Weighted clusters for the spin-1/2 ring-exchange model on the Union Jack lattice, J = (0.6, 1), K = 0.1

Spins 1/2 sit on the infinite Union Jack lattice (the dual of the tiling 4.8²). Its 2D cell has two sites (A, B), and A(1,0) is A shifted by (1,0) cells. Each cell's six bonds form two symmetry classes:
class 1, J₁ = 0.6: A–A(1,0), A–A(0,1) (making a connected net)
class 2, J₂ = 1: A–B, A–B(1,0), A–B(0,−1), A–B(1,−1) (making a connected net)
H = Σ J Sᵢ·Sⱼ + K Σ R counts each bond once, with K = 0.1 and ħ = 1. Each cell has a term R on the ring A–A(0,1)–A(1,1)–A(1,0). It is the cyclic permutation of the four spins plus its inverse. Bound the ground-state energy per site, e.

Bounds are rounded outwards (lower ones down, upper ones up). Unless stated otherwise, gaps and percentages come from the printed numbers.

Let c₁, c₂ be the means of ⟨S·S⟩ over each class and r that of ⟨R⟩ over the rings. Then e = 0.6 c₁ + 2c₂ + 0.05 r. One bond has S·S = −3/4, 1/4 at total spin 0, 1, with levels −0.45, 0.15 in class 1; −0.75, 0.25 in class 2. R lies between −2 and 2. Term by term, e ≥ −0.45 − 2 × 0.75 − (1/2) × 0.2 = −2.0500.

Any state bounds e from above. These repeat a unit along the given cell vectors, perhaps with commuting or disjoint gates on top, so that interval arithmetic can evaluate them on the infinite lattice.
optimized unit | repeated by | e ≤
four unentangled spins | (1,1) (1,−1) | −0.3303
one 16-site cluster | (2,2) (2,−2) | −0.4738
one 16-site cluster joined by three 4-site gates | (2,−2) (1,3) | −0.5056

For Anderson's cluster bound, spread one cell's total couplings, 1.2 for c₁, 4 for c₂ and 0.1 for r, over the matching terms in a cluster, to make an operator W. Averaged over its symmetry copies, ⟨W⟩ = 2e in the ground state, so e ≥ λ/2 for its lowest eigenvalue λ. The weights can be tuned, and other terms added with weights that cancel over equivalent places, since neither changes that average. These are six of 50 clusters tried with tuned weights, each the best trade-off of bound and simplicity in its size range, except V, picked as a weaker contrast:
I, B with its four neighbours and two further sites: B, A(−1,1), A, A(−1,0), A(0,1), B(−1,0), B(0,1)
II, a class-2 bond with seven of its eight neighbours: A, B, A(−1,1), A(−1,0), A(0,1), B(1,0), B(0,−1), A(1,0), A(0,−1)
III, a class-2 bond with its eight neighbours and one further site: A, B, A(−1,1), B(1,−1), A(1,−1), A(−1,0), A(0,1), A(1,0), A(0,−1), B(1,0), B(0,−1)
IV, A with its eight neighbours and four further sites: A, B, B(1,0), B(0,−1), B(1,−1), A(1,0), A(−1,0), A(0,1), A(0,−1), A(1,1), A(1,−1), A(−1,1), A(−1,−1)
V, B with its four neighbours and eight further sites: B, A, A(−1,0), A(0,1), A(−1,1), B(1,0), B(−1,0), B(0,1), B(0,−1), B(1,1), B(1,−1), B(−1,1), B(−1,−1)
VI, a class-1 bond with its twelve neighbours and two further sites: A, A(1,0), B(1,0), B(1,−1), A(−1,0), A(2,0), A(0,1), A(0,−1), A(1,1), A(1,−1), B(1,1), B(1,−2), B, B(0,−1), B(2,0), B(2,−1)

The table has certified lower bounds on e, with the number of free weights in brackets. The gap is from a row's best bound to the best trial state's energy, relative to 0.5181, that state's depth below the infinite-temperature energy 0.0125.
cluster | sites | bonds by class | equal weights | tuned weights | added pair terms | added four-site terms | gap | seconds
I | 7 | 4+8 | −0.7707 | −0.6824 (5) | −0.6758 (7) | −0.6667 (26) | 31% | 0.2
II | 9 | 6+10 | −0.7662 | −0.6340 (7) | −0.6269 (13) | −0.5995 (91) | 18% | 1
III | 11 | 8+14 | −0.7020 | −0.5877 (5) | −0.5772 (10) | −0.5678 (83) | 12% | 7
IV | 13 | 12+16 | −0.6188 | −0.5793 (3) | −0.5712 (6) | −0.5631 (53) | 11% | 12
V | 13 | 4+16 | −0.6546 | −0.6193 (2) | −0.6051 (6) | −0.5896 (53) | 16% | 7
VI | 16 | 9+24 | −0.6654 | −0.5696 (8) | −0.5608 (24) | not run | 11% | 32
On VI, tuned weights close 60% of the gap from −0.6654 and added pair terms 5.5%. The 11 sites of III beat the 13 of V by 0.0218.

Number the sites of VI from 1 to 16. Each row's terms share its weight evenly.
for | terms | equal weight | mean in a ground state of that W | tuned weight
c₁ | 1–2 | 2/15 | −0.486 | 0.23
c₁ | 1–5, 2–6 | 4/15 | 0.009 | 0.43
c₁ | 1–7, 1–8, 2–9, 2–10 | 8/15 | −0.127 | 0.56
c₁ | 7–9, 8–10 | 4/15 | 0.115 | −0.02
c₂ | 1–3, 1–4, 2–3, 2–4 | 2/3 | −0.074 | 1.54
c₂ | 1–13, 1–14, 2–15, 2–16 | 2/3 | −0.066 | 1.17
c₂ | 3–7, 3–9, 4–8, 4–10 | 2/3 | −0.386 | 0.59
c₂ | 5–13, 5–14, 6–15, 6–16 | 2/3 | −0.470 | 0.27
c₂ | 7–11, 8–12, 9–11, 10–12 | 2/3 | −0.382 | 0.13
c₂ | 7–13, 8–14, 9–15, 10–16 | 2/3 | −0.284 | 0.3
r | 1–7–9–2, 8–1–2–10 | 0.1 | −1.232 | 0.1
Equal weights let c₂ be −0.470 on 5–13 but −0.066 on the equivalent 1–13. Tuning gives these two terms the weights 0.068 and 0.29, and both means become −0.279 in a mixture of the tuned W's lowest states. For total Sᶻ = 0, 1, 2, 3, 4, W's lowest levels are −1.1392, −1.1392, −1.1368, −1.1235, −1.1026, and no other sector goes below the least of them. With these rounded weights, interval Cholesky factorization proves W ≥ −1.1393, so e ≥ −0.5697. The table's −0.5696 comes from a separate certificate, with the weights tuned to seven decimals.

That optimum still tells apart operators that the lattice makes equivalent. Added terms equalize the sets (a), (b) and (c) in turn, each the best of up to four tried, using nine of the 16 further free weights.
set | added terms | mean just before its turn | weight
(a) | S·S on 1–11, 1–12, 2–11, 2–12 | −0.065 | 0.115
(a) | S·S on 1–15, 1–16, 2–13, 2–14 | −0.075 | 0.122
(a) | S·S on 3–5, 3–6, 4–5, 4–6 | −0.118 | −0.014
(a) | S·S on 3–8, 3–10, 4–7, 4–9 | −0.108 | −0.125
(a) | S·S on 7–14, 8–13, 9–16, 10–15 | −0.122 | 0.081
(a) | S·S on 7–15, 8–16, 9–13, 10–14 | −0.151 | −0.179
(b) | S·S on 3–4 | 0.178 | −0.076
(b) | S·S on 3–11, 4–12 | 0.184 | −0.016
(b) | S·S on 3–13, 3–15, 4–14, 4–16 | 0.180 | −0.134
(b) | S·S on 13–14, 15–16 | 0.205 | 0.226
(c) | S·S on 1–9, 1–10, 2–7, 2–8 | 0.150 | −0.076
(c) | S·S on 5–7, 5–8, 6–9, 6–10 | 0.170 | 0.076
The eleven earlier weights are now 0.367, 0.429, 0.575, −0.171, 1.647, 1.27, 0.548, 0.297, 0.047, 0.191, 0.1. With this rounding, W ≥ −1.1229, so e ≥ −0.5615, a gain of 0.0082. With unrounded weights, the three steps bring 71%, 24% and 5% of the gain. The table's −0.5608 comes from a separate certificate, with all 24 free weights tuned to seven decimals.

The best lower bound is the table's entry for VI with added pair terms, whose certificate isn't printed. So −0.5608 ≤ e ≤ −0.5056, which is 0.1753 to 0.2305 below the unentangled state's −0.3303. Diagonalizing 20 sites with periods (3,−1) (1,3) gives an uncertified −0.5389.
uncertified mean | optimum of cluster VI | best trial state | difference × coefficient in e
c₁ | −0.0247 | 0.0090 | 0.0202
c₂ | −0.2699 | −0.2626 | 0.0146
r | −0.1223 | 0.2841 | 0.0203
The last column adds up to 0.0551, which differs from cluster VI's gap of 0.0552 owing to rounding.

Retuning cluster IV, without added terms, at other values of K gives these bounds, beside its uncertified means:
K | e ≥ | c₁ | c₂ | r
−0.5 | −1.0311 | 0.24 | −0.35 | 1.90
−0.3 | −0.8422 | 0.23 | −0.35 | 1.87
−0.1 | −0.6596 | 0.21 | −0.35 | 1.72
0.3 | −0.6394 | −0.13 | −0.22 | −0.82
0.5 | −0.7330 | −0.15 | −0.19 | −1.06
0.9 | −0.9605 | −0.16 | −0.17 | −1.17
Used as a trial state at another K, the original ground state has energy e + (0.5 r)(K − 0.1), which can't be below that row's bound. Since e ≤ −0.5056, K = 0.5 gives r ≥ (−0.7330 + 0.5056)/0.2 ≥ −1.137 and K = −0.1 gives r ≤ (−0.6596 + 0.5056)/(−0.1) ≤ 1.540.